A Jastrow factor for the transverse-field Ising model on a graph of seven sites and eight bonds

Each site has a spin ½ with Pauli matrices X, Y, Z, and a string is a product of these. Enclose the lowest eigenvalue E₀ of
  (a) H = Z₁Z₂ + 4Z₁Z₃ + 4Z₂Z₄ + 4Z₃Z₄ + Z₃Z₅ + Z₄Z₆ + 4Z₅Z₆ + Z₆Z₇ − 2X₁ − 5X₂ − 2X₃ − 3X₄ − 3X₅ − 2X₆ − 3X₇
  (b) H = 2Z₁Z₂ + 2Z₁Z₃ + 4Z₂Z₄ + Z₃Z₄ + 4Z₃Z₅ + 2Z₄Z₆ + 2Z₅Z₆ + 2Z₆Z₇ − X₁ − X₂ − X₃ − X₄ − X₅ − 4X₆ − X₇

Bounds are rounded outwards (lower ones down, upper ones up). Percentages come from the rounded numbers as printed.

(a) Call a bond broken if its ZZ term is positive, and let ψ be the product of a factor x for each broken bond. No off-diagonal element of H is positive, so the least value of Hψ/ψ is a lower bound (Barta). Flipping a spin multiplies ψ by x for each of its bonds that breaks, and by 1/x for each that heals. Divide the size of each ZZ coupling into shares for its first and second site. Then Hψ/ψ is a sum over sites of a field term, the coefficient of X times those factors, and a bond term, the shares of the broken bonds minus those of the others. Each site can be minimized separately. Take
bond | x | shares of its two sites
1–2 | 4/5 | 1/4, 3/4
1–3 | 1/2 | 7/4, 9/4
2–4 | 3/5 | 13/4, 3/4
3–4 | 3/5 | 1, 3
3–5 | 7/8 | 1/4, 3/4
4–6 | 7/8 | 1/2, 1/2
5–6 | 1/2 | 2, 2
6–7 | 3/4 | 1/4, 3/4
Each line names a site's bonds, and gives its field term plus its bond term for every pattern, in binary order with 1 for broken (00, 01, 10, 11 for two bonds):
  site 1 (1–2, 1–3), x = (4/5, 1/2), shares (1/4, 7/4): −4/5 − 2, −16/5 + 3/2, −5/4 − 3/2, −5 + 2; least −3
  site 2 (1–2, 2–4), x = (4/5, 3/5), shares (3/4, 13/4): −12/5 − 4, −20/3 + 5/2, −15/4 − 5/2, −125/12 + 4; least −77/12
  site 3 (1–3, 3–4, 3–5), x = (1/2, 3/5, 7/8), shares (9/4, 1, 1/4): −21/40 − 7/2, −24/35 − 3, −35/24 − 3/2, −40/21 − 1, −21/10 + 1, −96/35 + 3/2, −35/6 + 3, −160/21 + 7/2; least −173/42
  site 4 (2–4, 3–4, 4–6), x = (3/5, 3/5, 7/8), shares (3/4, 3, 1/2): −189/200 − 17/4, −216/175 − 13/4, −21/8 + 7/4, −24/7 + 11/4, −21/8 − 11/4, −24/7 − 7/4, −175/24 + 13/4, −200/21 + 17/4; least −43/8
  site 5 (3–5, 5–6), x = (7/8, 1/2), shares (3/4, 2): −21/16 − 11/4, −21/4 + 5/4, −12/7 − 5/4, −48/7 + 11/4; least −115/28
  site 6 (4–6, 5–6, 6–7), x = (7/8, 1/2, 3/4), shares (1/2, 2, 1/4): −21/32 − 11/4, −7/6 − 9/4, −21/8 + 5/4, −14/3 + 7/4, −6/7 − 7/4, −32/21 − 5/4, −24/7 + 9/4, −128/21 + 11/4; least −41/12
  site 7 (6–7), x = (3/4), shares (3/4): −9/4 − 3/4, −4 + 3/4; least −13/4
So E₀ ≥ −3 − 77/12 − 173/42 − 43/8 − 115/28 − 41/12 − 13/4 = −4987/168 ≥ −29.6846.

For an upper bound, take these blocks side by side (unnormalized, with Z = 1 on ↑):
  |↑↑⟩ + 6|↑↓⟩ + |↓↓⟩ on sites 1 and 3, with ⟨X₁⟩ = ⟨X₃⟩ = 6/19, ⟨Z₁⟩ = 18/19, ⟨Z₃⟩ = −18/19, ⟨Z₁Z₃⟩ = −17/19
  2|↑↑⟩ + |↑↓⟩ + 5|↓↑⟩ + |↓↓⟩ on sites 2 and 4, with ⟨X₂⟩ = 22/31, ⟨Z₂⟩ = ⟨Z₂Z₄⟩ = −21/31, ⟨X₄⟩ = 14/31, ⟨Z₄⟩ = 27/31
  |↑↑⟩ + 4|↑↓⟩ + |↓↑⟩ + |↓↓⟩ on sites 5 and 6, with ⟨X₅⟩ = ⟨X₆⟩ = 10/19, ⟨Z₅⟩ = 15/19, ⟨Z₆⟩ = ⟨Z₅Z₆⟩ = −15/19
  4|↑⟩ + 3|↓⟩ on site 7, with ⟨X₇⟩ = 24/25, ⟨Z₇⟩ = 7/25
A term's mean is the product of its parts' means in the blocks. This gives ⟨H⟩ = (18/19)·(−21/31) + 4·(−17/19) + 4·(−21/31) + 4·(−18/19)·(27/31) + (−18/19)·(15/19) + (27/31)·(−15/19) + 4·(−15/19) + (−15/19)·(7/25) − 2·(6/19) − 5·(22/31) − 2·(6/19) − 3·(14/31) − 3·(10/19) − 2·(10/19) − 3·(24/25) ≤ −26.7233.

Hence −29.6846 ≤ E₀ ≤ −26.7233, a gap of 11% of the trial energy's depth below the spectrum's mean (at 0). Numerically (uncertified) E₀ ≈ −27.1320, so the lower bound has 86% of the slack.

(b) Take
bond | x | shares of its two sites
1–2 | 1/3 | 3/4, 5/4
1–3 | 2/3 | 5/4, 3/4
2–4 | 2/5 | 5/2, 3/2
3–4 | 3/4 | 1/4, 3/4
3–5 | 1/3 | 2, 2
4–6 | 3/4 | 1/4, 7/4
5–6 | 3/4 | 0, 2
6–7 | 3/5 | 3/2, 1/2
The site terms are
  site 1 (1–2, 1–3), x = (1/3, 2/3), shares (3/4, 5/4): −2/9 − 2, −1/2 + 1/2, −2 − 1/2, −9/2 + 2; least −5/2
  site 2 (1–2, 2–4), x = (1/3, 2/5), shares (5/4, 5/2): −2/15 − 15/4, −5/6 + 5/4, −6/5 − 5/4, −15/2 + 15/4; least −233/60
  site 3 (1–3, 3–4, 3–5), x = (2/3, 3/4, 1/3), shares (3/4, 1/4, 2): −1/6 − 3, −3/2 + 1, −8/27 − 5/2, −8/3 + 3/2, −3/8 − 3/2, −27/8 + 5/2, −2/3 − 1, −6 + 3; least −19/6
  site 4 (2–4, 3–4, 4–6), x = (2/5, 3/4, 3/4), shares (3/2, 3/4, 1/4): −9/40 − 5/2, −2/5 − 2, −2/5 − 1, −32/45 − 1/2, −45/32 + 1/2, −5/2 + 1, −5/2 + 2, −40/9 + 5/2; least −109/40
  site 5 (3–5, 5–6), x = (1/3, 3/4), shares (2, 0): −1/4 − 2, −4/9 − 2, −9/4 + 2, −4 + 2; least −22/9
  site 6 (4–6, 5–6, 6–7), x = (3/4, 3/4, 3/5), shares (7/4, 2, 3/2): −27/20 − 21/4, −15/4 − 9/4, −12/5 − 5/4, −20/3 + 7/4, −12/5 − 7/4, −20/3 + 5/4, −64/15 + 9/4, −320/27 + 21/4; least −713/108
  site 7 (6–7), x = (3/5), shares (1/2): −3/5 − 1/2, −5/3 + 1/2; least −7/6
So E₀ ≥ −5/2 − 233/60 − 19/6 − 109/40 − 22/9 − 713/108 − 7/6 ≥ −22.4880.

For an upper bound, take these blocks side by side:
  |↑↑↑⟩ + 7|↑↓↑⟩ + |↑↓↓⟩ + |↓↓↑⟩ on sites 1, 2 and 4, with ⟨X₁⟩ = ⟨X₂⟩ = ⟨X₄⟩ = 7/26, ⟨Z₁⟩ = ⟨Z₄⟩ = 25/26, ⟨Z₁Z₂⟩ = ⟨Z₂Z₄⟩ = −12/13
  |↓↑↑⟩ + 3|↓↑↓⟩ on sites 3, 5 and 6, with ⟨X₃⟩ = ⟨X₅⟩ = 0, ⟨Z₃⟩ = ⟨Z₃Z₅⟩ = −1, ⟨X₆⟩ = 3/5, ⟨Z₆⟩ = ⟨Z₅Z₆⟩ = −4/5
  3|↑⟩ + |↓⟩ on site 7, with ⟨X₇⟩ = 3/5, ⟨Z₇⟩ = 4/5
This gives ⟨H⟩ = 2·(−12/13) + 2·(25/26)·(−1) + 4·(−12/13) + (−1)·(25/26) + 4·(−1) + 2·(25/26)·(−4/5) + 2·(−4/5) + 2·(−4/5)·(4/5) − 7/26 − 7/26 − 7/26 − 4·(3/5) − 3/5 = −6711/325 ≤ −20.6492.

Hence −22.4880 ≤ E₀ ≤ −20.6492, a gap of 8.9% of the trial energy's depth below the spectrum's mean (at 0). Numerically E₀ ≈ −20.9771, so the lower bound has 82% of the slack.